Choosing moments to bound the energy of a C₁₄H₁₄ hydrocarbon with one hexagon in the Hubbard model

The molecule is C₁₄H₁₄, with the SMILES C=CC(=C)C1=C(C=C)C(=C)C=CC1=C. Its 14 carbons, numbered in that order, have one π orbital each, and the 14 bonds are 1–2–3–4, 5–6–7–8, 9–10, 11–12–13–14, 3–5, 5–13, 6–9 and 9–11. The Hamiltonian is H = −Σ tᵢⱼhᵢⱼ + U Σ nᵢ↑nᵢ↓, where hᵢⱼ = Σσ (c†ᵢσ cⱼσ + h.c.) hops along a bond. The hopping tᵢⱼ is 0.9 on 2–3, 3–5, 5–13, 6–7, 6–9, 9–11 and 12–13, and 1.1 on the other bonds, with U = 8.

E₀ is the lowest energy of this finite lattice model with 14 π electrons. Which of 11 families of constraints raise a lower bound on it most cheaply?

Bounds are rounded outwards (lower ones down, upper ones up). Unless stated otherwise, gaps and percentages come from the printed numbers.

The Hückel levels are ±2.328, ±1.761, ±1.549, ±1.330, ±0.922, ±0.682 and ±0.367, so 14 free electrons close a shell below a gap of 0.734, at a total of −17.88. With the interaction, the best determinant found, which breaks spin symmetry with |n↑ − n↓| up to 0.96, gives E₀ ≤ −3.4697, and a matrix-product state of bond dimension 200 gives E₀ ≤ −4.8497. Their difference, 1.3800, serves as the correlation energy.

A ground state makes the matrix ⟨A†B⟩ positive semidefinite for A, B in any list of operators, and has ⟨A†(Σnᵢ − 14)⟩ = 0, so the least ⟨H⟩ under these conditions is a lower bound. The first list has 1, cᵢσ, nᵢ, nᵢ↑nᵢ↓, cᵢ↑cᵢ↓, the spins Sᵢ and their adjoints. Averaging over spin rotations and particle–hole conjugation leaves 427 unknown moments, and the bound is −17.8785, which up to rounding is no better than dropping the interaction. No state has the optimal moments found. They make atom 2 empty, single and double with probabilities p₀ = 0.000, p₁ = 1.000 and p₂ = 0.000, for which Cauchy–Schwarz limits √(⟨h₁₂⟩² + ⟨h₂₃⟩²) to √(8p₁)(√p₀ + √p₂) = 0.00, yet they have √(1.867² + 0.707²) = 2.00.

At atom 3 the equations of motion are
  [c₃↑, H] = −0.9c₂↑ − 1.1c₄↑ − 0.9c₅↑ + 8n₃↓c₃↑,
  [n₃↓c₃↑, H] = 8n₃↓c₃↑ − 0.9(n₃↓c₂↑ − S⁻₃c₂↓ + c†₂↓c₃↑c₃↓) − 1.1(n₃↓c₄↑ − S⁻₃c₄↓ + c†₄↓c₃↑c₃↓) − 0.9(n₃↓c₅↑ − S⁻₃c₅↓ + c†₅↓c₃↑c₃↓).
They suggest some of these 11 candidates, each taken together with adjoints, spin-rotated images and i ↔ j:
- Hubbard operators: nᵢ↓cᵢ↑ on the 14 atoms
- bond hops: c†ᵢσ cⱼσ′ on the 14 bonds
- bond pairs: cᵢσ cⱼσ′ on the 14 bonds
- spin-dressed electrons: Sᶻᵢcⱼ↑ + S⁻ᵢcⱼ↓ on the 14 bonds
- charge-dressed electrons: nᵢcⱼ↑ on the 14 bonds
- spin-3/2 operators: S⁺ᵢcⱼ↓ on the 14 bonds
- exchange operators: Sᵢ·Sⱼ on the 14 bonds
- distant spin dressings: Sᶻᵢcₖ↑ + S⁻ᵢcₖ↓ on the 19 pairs i, k two bonds apart
- distant pairs: cᵢσ cₖσ′ on the 19 pairs i, k two bonds apart
- two-site density matrices: ρ ⪰ 0 on the 14 bonds
- three-site density matrices: ρ ⪰ 0 on the 19 connected triples

Each round tries every candidate left. The table gives the share of the remaining gap that it closes, and in brackets the moments that it adds. Of those that close at least 2% and a third of the round's largest share, the best per added moment is kept. A row ends when its family is kept. We stop after six rounds. Figures for sets whose bounds aren't printed use unrounded values.

candidate | round 1 | round 2 | round 3 | round 4 | round 5 | round 6
Hubbard operators | 91% (133) | 80% (119)
bond hops | 89% (513) | 77% (513) | 10% (513) | 25% (494) | 0.1% (494) | 1% (418)
bond pairs | 74% (182) | 52% (182) | 0% (182) | 0% (163) | 0% (163) | 1% (144)
spin-dressed electrons | 0% (345) | 43% (331) | 61% (499)
charge-dressed electrons | 84% (345) | 66% (331) | 22% (499) | 4% (787) | 5% (787) | 10% (692)
spin-3/2 operators | 0% (215) | 19% (201) | 0% (201) | 49% (144)
exchange operators | 0% (259) | 0% (259) | 0% (259) | 0% (259) | 0% (259) | 0% (202)
distant spin dressings | 0% (543) | 27% (543) | 22% (771) | 65% (1227) | 32% (1171) | 24% (1133)
distant pairs | 0% (608) | 13% (608) | 0% (570) | 38% (570) | 3% (570) | 0% (551)
two-site density matrices | 55% (14)
three-site density matrices | 90% (698) | 78% (684) | 31% (646) | 57% (551) | 16% (551)

round | added | moments | largest block | seconds for the kept set | E₀ ≥ | gap/correlation energy
1 | two-site density matrices | 441 | 15 | 0.5 | −10.7743 | 429%
2 | Hubbard operators | 560 | 28 | 0.6 | −6.0289 | 85%
3 | spin-dressed electrons | 1059 | 56 | 1.5 | −5.3143 | 34%
4 | spin-3/2 operators | 1203 | 56 | 1.9 | −5.0888 | 17%
5 | three-site density matrices | 1754 | 56 | 6.0 | −5.0497 | 14%
6 | distant spin dressings | 2887 | 94 | 19 | −5.0021 | 11%

The spin-dressed electrons work together with the two-site density matrices: they raise the bound by under 0.001 in round 1, but by 2.559 in round 2. Once the Hubbard operators are in, the gain from three-site density matrices falls from 4.630 to 0.371. Leaving one family out of the final set multiplies its gap by 1.00 (two-site density matrices), 5.1 (Hubbard operators), 3.8 (spin-dressed electrons), 1.00 (spin-3/2 operators), 1.06 (three-site density matrices) and 1.31 (distant spin dressings).

Here are some uncertified moments of the optima found, beside the trial state's. Some spin correlations are left out.

moment | round 1 | round 2 | round 6 | trial state
⟨n₁↑n₁↓⟩ | 0.040 | 0.028 | 0.031 | 0.031
⟨n₂↑n₂↓⟩ | 0.040 | 0.043 | 0.039 | 0.038
⟨n₃↑n₃↓⟩ | 0.040 | 0.054 | 0.048 | 0.046
⟨n₄↑n₄↓⟩ | 0.040 | 0.026 | 0.030 | 0.030
⟨n₅↑n₅↓⟩ | 0.040 | 0.050 | 0.049 | 0.046
⟨n₆↑n₆↓⟩ | 0.042 | 0.051 | 0.049 | 0.046
⟨n₇↑n₇↓⟩ | 0.042 | 0.043 | 0.040 | 0.039
⟨h₁₂⟩ | 1.086 | 0.911 | 0.931 | 0.938
⟨h₂₃⟩ | 1.086 | 0.627 | 0.361 | 0.332
⟨h₃₄⟩ | 1.085 | 0.861 | 0.876 | 0.908
⟨h₃₅⟩ | 1.086 | 0.605 | 0.429 | 0.340
⟨h₅₆⟩ | 1.084 | 0.780 | 0.853 | 0.855
⟨h₅,₁₃⟩ | 1.083 | 0.610 | 0.441 | 0.351
⟨h₆₇⟩ | 1.112 | 0.636 | 0.412 | 0.343
⟨S₁·S₂⟩ | – | – | −0.658 | −0.668
⟨S₂·S₃⟩ | – | – | −0.143 | −0.129
⟨S₃·S₄⟩ | – | – | −0.595 | −0.630
⟨S₃·S₅⟩ | – | – | −0.189 | −0.132
⟨S₅·S₆⟩ | – | – | −0.535 | −0.560
⟨S₅·S₁₃⟩ | – | – | −0.192 | −0.143

With the multipliers checked in interval arithmetic, the families kept give −5.0021 ≤ E₀ ≤ −4.8497. For other values of U, here is the bracket with the first list and Hubbard operators, and the share of it that one more family closes.

U | 1 | 2 | 4 | 16
E₀ ≤ | −14.675 | −12.064 | −8.388 | −2.537
E₀ ≥ | −14.837 | −12.551 | −9.406 | −3.366
bond hops | 0% | 1% | 4% | 2%
bond pairs | 0% | 0% | 0% | 0%
spin-dressed electrons | 58% | 59% | 59% | 64%
charge-dressed electrons | 28% | 24% | 22% | 19%
spin-3/2 operators | 0% | 0% | 0% | 0%
exchange operators | 0% | 0% | 0% | 0%
distant spin dressings | 40% | 38% | 31% | 12%
distant pairs | 0% | 0% | 0% | 0%
two-site density matrices | 0% | 0% | 0% | 0%
three-site density matrices | 12% | 16% | 24% | 37%